Josephson array with an opposing second harmonic on the hexagonal diamond lattice: moment bootstrap

On the infinite hexagonal diamond lattice (puckered honeycomb layers, joined by axial bonds), each site has a phase θ and an integer charge n = −i∂/∂θ. A site has 3 layer bonds and 1 axial bond. With θ_ij = θ_i − θ_j,
H = ½ Σ n_i² − (2/3) Σ_layer cos θ_ij + (1/3) Σ_layer cos 2θ_ij − (4/3) Σ_axial cos θ_ij + (2/3) Σ_axial cos 2θ_ij.
Bound the ground-state energy per site, e.

Bounds and proved ranges are rounded outwards (lower ends down, upper ends up). Gaps come from the rounded bounds.

A first lower bound is an uncertainty relation. Let C + iS = (2/3) Σ_layer exp i(θ − θ_j) + (4/3) exp i(θ − θ_axial) around a site, so that C² + S² ≤ 100/9. For A = n − i(1/3)S, A†A ≥ 0 reads n² ≥ (1/3)C − (1/9)S². Bounding each cos 2θ_ij by ±1, a site's energy is at least ½n² − ½C − 5/6 ≥ (1/18)C² − (1/3)C − 235/162, so e ≥ −158/81.

Trial states give the upper bounds −0.650 from a mean-field product with |⟨exp iθ⟩| = 0.79; −0.666 from a product of clusters of 4 sites.

The bootstrap works with the moments of a large periodic lattice's ground state, which stays a ground state when averaged over the space group, complex conjugation, the global phase and (θ, n) → (−θ, −n). Let 1 be a neighbour of site 0 across a layer bond and 2 be a neighbour across an axial bond, with a prime for another such neighbour, and average over the choices. Products are Weyl-ordered. Then
e = ½⟨n²⟩ − ⟨cos(θ₀ − θ₁)⟩ − (2/3)⟨cos(θ₀ − θ₂)⟩ + ½⟨cos(2θ₀ − 2θ₁)⟩ + (1/3)⟨cos(2θ₀ − 2θ₂)⟩.
Minimizing this under constraints that the ground state obeys gives a lower bound. For any operators O, the matrix ⟨O†O′⟩ is positive (positivity), and ⟨[H, O]⟩ = 0 (stationarity). As no O can lower the energy, the matrix G(O, O′) = ½⟨O†[H, O′] + O′†[H, O]⟩ is positive too (stability). For example,
⟨[H, n₀ exp i(θ₀ − θ₁)]⟩ = −1/3 + (1/3)⟨cos(θ₀ − θ₁)⟩ − (2/3)⟨cos(θ₁ − θ₁′)⟩ − (2/3)⟨cos(θ₁ − θ₂)⟩ − ⟨n₀n₁ cos(θ₀ − θ₁)⟩ + ⟨n₀² cos(θ₀ − θ₁)⟩ + (1/3)⟨cos(2θ₀ − 2θ₁)⟩ − (1/3)⟨cos(3θ₀ − 3θ₁)⟩ + (2/3)⟨cos(θ₀ + θ₁ − 2θ₁′)⟩ + (2/3)⟨cos(θ₀ + θ₁ − 2θ₂)⟩ + (2/3)⟨cos(2θ₀ − θ₁ − θ₁′)⟩ + (2/3)⟨cos(2θ₀ − θ₁ − θ₂)⟩ − (2/3)⟨cos(3θ₀ − θ₁ − 2θ₁′)⟩ − (2/3)⟨cos(3θ₀ − θ₁ − 2θ₂)⟩ = 0
⟨[H, n₀ exp i(θ₀ − θ₂)]⟩ = −2/3 + (2/3)⟨cos(θ₀ − θ₂)⟩ − ⟨cos(θ₁ − θ₂)⟩ − ⟨n₀n₂ cos(θ₀ − θ₂)⟩ + ⟨n₀² cos(θ₀ − θ₂)⟩ + (2/3)⟨cos(2θ₀ − 2θ₂)⟩ − (2/3)⟨cos(3θ₀ − 3θ₂)⟩ + ⟨cos(θ₀ − 2θ₁ + θ₂)⟩ + ⟨cos(2θ₀ − θ₁ − θ₂)⟩ − ⟨cos(3θ₀ − 2θ₁ − θ₂)⟩ = 0
G(n, n) = ⟨cos(θ₀ − θ₁)⟩ + (2/3)⟨cos(θ₀ − θ₂)⟩ − 2⟨cos(2θ₀ − 2θ₁)⟩ − (4/3)⟨cos(2θ₀ − 2θ₂)⟩
G(exp(iθ), exp(iθ)) = 1/2
G(n exp(iθ), n exp(iθ)) = 1/8 + (3/2)⟨n²⟩ + ⟨cos(θ₀ − θ₁)⟩ + (2/3)⟨cos(θ₀ − θ₂)⟩ − 2⟨cos(2θ₀ − 2θ₁)⟩ − (4/3)⟨cos(2θ₀ − 2θ₂)⟩
G(exp(iθ), n exp(iθ)) = 1/4 + ⟨n²⟩

The first rung is positivity for the operators 1, n₀, and n_j and exp ±iθ_0j for the 4 neighbours j of site 0. Later rungs add stationarity and stability, which grow with the moments in use, and these groups of operators (not counting any that the first rung has):
phases (34 operators): exp iθ, exp 2iθ within two steps
far (36 operators): n and exp iθ_ij on bonds with an end within one step
two-step (36 operators): exp iθ_ik for two-step paths ijk that contain site 0
doubles (44 operators): exp 2iθ_ij on bonds at site 0, and exp ±i(θ_ji + θ_jk) for paths ijk that contain site 0
kicks (26 operators): exp iθ_i times 1, n_i, n_j or exp iθ_ij on the same bonds
currents (16 operators): n_i exp ±iθ_ij there
Each dual certificate is checked in interval arithmetic. Its residual is controlled by a priori bounds from ⟨n²⟩ ≤ 5.1, which holds because e is at most the energy of n = 0.

Each row keeps the earlier constraints. Where there was a choice, the first column shows the gap that each candidate would leave, and the best was taken. Gaps to −0.666 are relative to the best trial state's gain over the state n = 0, which is 0.666.
gap if added | added | moments | largest matrix | e ≥ | gap | seconds (other candidates excluded)
– | first rung | 13 | 14 | −1.197 | 80% | 0.02
phases 80%, far 79%, two-step 77%, doubles 16%, kicks 15%, currents 19%, stationarity 80%, stability 80% | kicks | 40 | 26 | −0.769 | 15% | 0.03
phases 13%, far 14%, two-step 14%, doubles 15%, currents 15%, stationarity 14%, stability 15% | phases | 78 | 38 | −0.754 | 13% | 0.05
far 13%, two-step 13%, doubles 13%, currents 13%, stationarity 12%, stability 13% | stationarity | 78 | 38 | −0.749 | 12% | 0.05
far 12%, two-step 12%, doubles 12%, currents 12%, stability 12% | two-step | 120 | 50 | −0.748 | 12% | 0.08
far 12%, doubles 12%, currents 12%, stability 12% | currents | 131 | 66 | −0.744 | 12% | 0.1
far 11%, doubles 10%, stability 11% | doubles | 293 | 110 | −0.733 | 10% | 0.3
far 8.6%, stability 8.1% | stability | 769 | 110 | −0.720 | 8.1% | 2
– | far | 1161 | 146 | −0.712 | 6.9% | 5
The last rung has 73 stationarity equations. Its gap is 10% without doubles, 9.9% without currents, 8.6% without stability, 8.1% without far, 7.4% without stationarity, 7.4% without two-step and still 6.9% without phases or without kicks.

Some optimal moments of the first and last rungs follow. They are uncertified, and quantities at an optimum use their unrounded values. Extremizing a moment on the last rung, with the energy held below the best trial state's, proves a range for it. A dash marks a first-rung moment that isn't in e, or a range that wasn't calculated.
moment | first rung | last rung | proved range
⟨n²⟩ | 0.09 | 0.47 | 0.38 to 0.63
⟨cos(θ₀ − θ₁)⟩ | 0.42 | 0.61 | 0.50 to 0.66
⟨cos(θ₀ − θ₂)⟩ | 0.43 | 0.64 | 0.49 to 0.69
⟨n₀n₁⟩ | – | −0.081 | –
⟨cos(2θ₀ − 2θ₁)⟩ | −0.649 | 0.101 | –
At the last optimum, G(exp(iθ), n exp(iθ))² ≤ G(exp(iθ), exp(iθ)) G(n exp(iθ), n exp(iθ)) reads 0.718² ≤ 0.500 × 1.50. In all, −0.712 ≤ e ≤ −0.666. Fitted to the last rung's moments, the operator A ≈ n₀ − 0.39i Σ_layer sin θ_0j − 0.57i Σ_axial sin θ_0j + 0.16i Σ_layer sin 2θ_0j + 0.28i Σ_axial sin 2θ_0j has ⟨A†A⟩ = 0.0096 before rounding, against 0.47 for its first term alone, so its square is a nearly tight constraint.

With kicks, phases, stationarity, two-step and currents added, at other Josephson couplings:
factor | e ≥ | trial state's e | ⟨n²⟩
1/4 | −0.089 | −0.043 | 0.03 to 0.37
1/2 | −0.288 | −0.224 | 0.18 to 0.53
2 | −1.73 | −1.61 | 0.44 to 1.06
4 | −3.79 | −3.58 | 0.53 to 1.80